A three-state model of the dipole moment μ_z of germylene, bounded by hand

Germylene, GeH₂, lies in the yz plane, with z pointing from Ge along the bisector of its two equal bonds. It has Ge–H = 1.60 Å and ∠HGeH = 91°. Take the Coulomb Hamiltonian Ĥ of 6 electrons (28 more are frozen) in 6 orbitals: 8a₁² 4b₂² 9a₁² of Hartree–Fock (RHF) in cc-pVDZ, and the 3 virtual combinations closest to the STO-3G space. A is the dipole moment μ_z, Σqz over all charges q, about the centre of nuclear charge (in D).

Keep only the RHF determinant Φ and the normalized parts 9a₁² → 4b₁² of ĤΦ and 4b₂ → 5b₂ of AΦ. In that order, rounding defines a finite model. With rows separated by semicolons, the energy above Φ's, in 0.01 Eh, is
H = [0, 4, 0; 4, 35, 0; 0, 0, 56],
and A = −0.06 + 0.1B, with
B = [0, 0, 38; 0, −16, 0; 38, 0, 23].
Enclose ⟨B⟩ in the lowest eigenvector ψ of H, whose eigenvalue is E₀. Bounds are rounded outwards.

The bounds on s² and 2sΔ, and the second proof's energy U, are rounded up before they are used. Widths and the percentage come from the printed numbers.

Without its first row and column, H has Gershgorin discs that start at 35 and 56. By interlacing, its second eigenvalue is at least β = 35. The discs of B give −38 ≤ B ≤ 61. A trial vector with mean energy U and variance σ² is within an angle of ψ whose sine s obeys s² ≤ σ²/(σ² + (β − U)²). If B has mean b and variance Δ² in it, splitting ψ along and across it gives b − 2sΔ − s²(b + 38) ≤ ⟨B⟩ ≤ b + 2sΔ + s²(61 − b).

Φ itself has U = b = 0, σ² = 4² = 16 and Δ² = 38² = 1444. So s² ≤ 16/(16 + 35²) ≈ 0.0129, 2sΔ ≤ 8.64, and ⟨B⟩ lies in [−10, 10].

First-order perturbation theory gives (1, −4/35, 0/56), and 20 times that rounds to v = (20, −2, 0). Then v·v = 404, Hv = (−8, 10, 0) and Bv = (0, 32, 760), so U = −180/404 ≈ −0.445545, σ² = 164/404 − U² ≈ 0.20743, b = −64/404 ≈ −0.158 and Δ² = 578624/404 − b² ≈ 1432. So s² ≤ 0.20743/(0.20743 + 35.446²) ≈ 0.000166, 2sΔ ≤ 0.976, and ⟨B⟩ lies in [−1.2, 0.9].

Correcting each entry but the first by its residual over H_ii − U gives (20, −2 − 9.1/35.4, 0/56.4), and 5 times that rounds to v = (100, −11, 0). Then v·v = 10121, Hv = (−44, 15, 0) and Bv = (0, 176, 3800), so U = −4565/10121 ≈ −0.4510424, σ² = 2161/10121 − U² ≈ 0.010077, b = −1936/10121 ≈ −0.191 and Δ² = 14470976/10121 − b² ≈ 1430. So s² ≤ 0.010077/(0.010077 + 35.451²) ≈ 8.02×10⁻⁶, 2sΔ ≤ 0.215, and ⟨B⟩ lies in [−0.41, 0.03].

Correcting each entry but the first by its residual over H_ii − U gives (100, −11 − 10/35.5, 0/56.5), and 5 times that rounds to v = (500, −56, 0). Then v·v = 253136, Hv = (−224, 40, 0) and Bv = (0, 896, 19000), so U = −114240/253136 ≈ −0.451298907, σ² = 51776/253136 − U² ≈ 0.00086757, b = −50176/253136 ≈ −0.198 and Δ² = 361802816/253136 − b² ≈ 1429. So s² ≤ 0.00086757/(0.00086757 + 35.451²) ≈ 6.91×10⁻⁷, 2sΔ ≤ 0.0629, and ⟨B⟩ lies in [−0.27, −0.13].

A second proof needs no gap. If H + λB − L is positive, its mean in ψ gives λ⟨B⟩ ≥ L − E₀ ≥ L − U, with U = −0.45129 from the last v. Each L is just under the lowest eigenvalue of H + λB, found numerically, at the best of 12 round λ of each sign. For λ = 0.001 and L = −0.45156 that matrix is [0.45156, 4, 0.038; 4, 35.43556, 0; 0.038, 0, 56.47456]. Eliminating from the last row up, exactly but shown rounded, leaves [0.451534, 4; 4, 35.43556], and finally 0.451534 − 4²/35.43556 ≈ 1×10⁻⁵. All pivots are positive, so ⟨B⟩ ≥ (−0.45156 + 0.45129)/0.001 = −0.27.

For λ = −0.001 and L = −0.45116 that matrix is [0.45116, 4, −0.038; 4, 35.46716, 0; −0.038, 0, 56.42816]. Eliminating from the last row up, exactly but shown rounded, leaves [0.451134, 4; 4, 35.46716], and finally 0.451134 − 4²/35.46716 ≈ 1×10⁻⁵. All pivots are positive, so ⟨B⟩ ≤ (−0.45116 + 0.45129)/(−0.001) = −0.13.

The two intervals are about equally wide. Together they put ⟨B⟩ in [−0.27, −0.13], and this model's ⟨A⟩ in [−0.087, −0.073] D. Diagonalization (uncertified) gives E₀ = −0.45132, a second eigenvalue of 35.5 against β = 35, and ⟨B⟩ = −0.201, of whose size the width is 70%. With all ¹A₁ states of these orbitals, ⟨A⟩ would be −0.14; the bounds cover neither the truncation nor the rounding.